Frustrating spins 1/2 on an 8-site fragment of the face-centred cubic lattice

All 8 sites have spin s = 1/2. H = Σ J Sᵢ·Sⱼ over 15 bonds:
J = 1 on 1–2, 2–3, 2–5, 3–4, 3–7, 4–6, 4–8, 5–7, 7–8
J = x on 1–3, 2–4, 2–7, 3–6, 4–7, 5–8
As x rises from 0, bound the first point x* at which the ground state's total spin changes.

Bounds are rounded outwards (lower ones down, upper ones up), and the intercepts and slopes of the states' lines are rounded up. Percentages come from the printed bounds.

Write H = A + xB. For x ≤ 0, Lieb–Mattis applies to the sublattices {1,3,5,6,8} and {2,4,7}, of spins 5×1/2 = 5/2 and 3×1/2 = 3/2, so S = 1. Let E be the lowest energy with S = 1, and F that of the other 4 sectors. Certified diagonalization (<0.1 s) gives, at x = 0:
S | multiplets | energy ≥ | slope ⟨B⟩ ≤
0 | 14 | −3.333 | 0.509
1 | 28 | −3.612 | 1.152
2 | 20 | −2.305 | 1.239
3 | 7 | −0.396 | 1.283
4 | 1 | 2.249 | 1.501

Split B into solvable pieces, with S(…) summing spins:
  0.5 S(2,4,7)² ≥ 0.5×(1/2)×(3/2) = 0.375
  S₃·S(1,6) ≥ −(1/2)×(1 + 1) = −1
  S₅·S₈ ≥ −(1/2)×(1/2 + 1) = −0.75
Subtract the squares' s(s+1) terms, 1.5×0.75 = 1.125. So B ≥ 0.375 − 1 − 0.75 − 1.125 = −2.5. By Weyl, F ≥ −3.333 − 2.5x while E's state at x = 0 gives E ≤ −3.611 + 1.152x, so x* ≥ 0.278/3.652 ≥ 0.0761.

E and F are concave, so they lie above their chords and below their states' lines ⟨A⟩ + x⟨B⟩. The spin holds while one of E's lines is under F's chords, and has changed once one of F's lines is under E's chords. A coarse scan first finds the spin changed at x = 0.5, so start there.
x = 0.5: E ≥ −3.148 with line −3.423 + 0.553x, and F ≥ −3.262 (S = 0) with line −3.085 − 0.351x.
  −3.611 + 1.152x minus F's chord is −0.278 at 0 and 0.227 at 0.5, so x* ≥ 0.5×0.278/0.505 ≥ 0.27.
  −3.085 − 0.351x minus E's chord is 0.527 at 0 and −0.1125 at 0.5, so x* ≤ 0.5×0.527/0.6395 ≤ 0.42.
x = 0.35: E ≥ −3.254 with line −3.548 + 0.842x, and F ≥ −3.235 (S = 0) with line −3.23 − 0.014x.
  [0, 0.35] is safe: at worst, at 0.35, −3.253 < −3.235.
  −3.548 + 0.842x minus F's chord is −0.0183 at 0.35 and 0.135 at 0.5, so x* ≥ 0.35 + 0.15×0.0183/0.1533 ≥ 0.3679.
  −3.23 − 0.014x minus E's chord is 0.0191 at 0.35 and −0.089 at 0.5, so x* ≤ 0.35 + 0.15×0.0191/0.1081 ≤ 0.3766.
x = 0.38: E ≥ −3.2293 with line −3.5317 + 0.796x, and F ≥ −3.2363 (S = 0) with line −3.2071 − 0.0767x.
  −3.5317 + 0.796x minus F's chord is −0.0181 at 0.35 and 0.00708 at 0.38, so x* ≥ 0.35 + 0.03×0.0181/0.02518 ≥ 0.3715.
  −3.2071 − 0.0767x minus E's chord is 0.020055 at 0.35 and −0.006946 at 0.38, so x* ≤ 0.35 + 0.03×0.020055/0.027001 ≤ 0.3723.

So 0.3715 ≤ x* ≤ 0.3723. The width is 0.22% of the lower end, and Weyl's bound reached 20% of that end. To first order in x, S = 0 would cross at (−3.333 + 3.612)/(1.152 − 0.509) ≈ 0.434. Classical spins start to cant near 0.293. Further diagonalization finds a ground state with S = 0 at x = 0.374, 0.5, 1, 1.5, 2, 3, 5 and 10.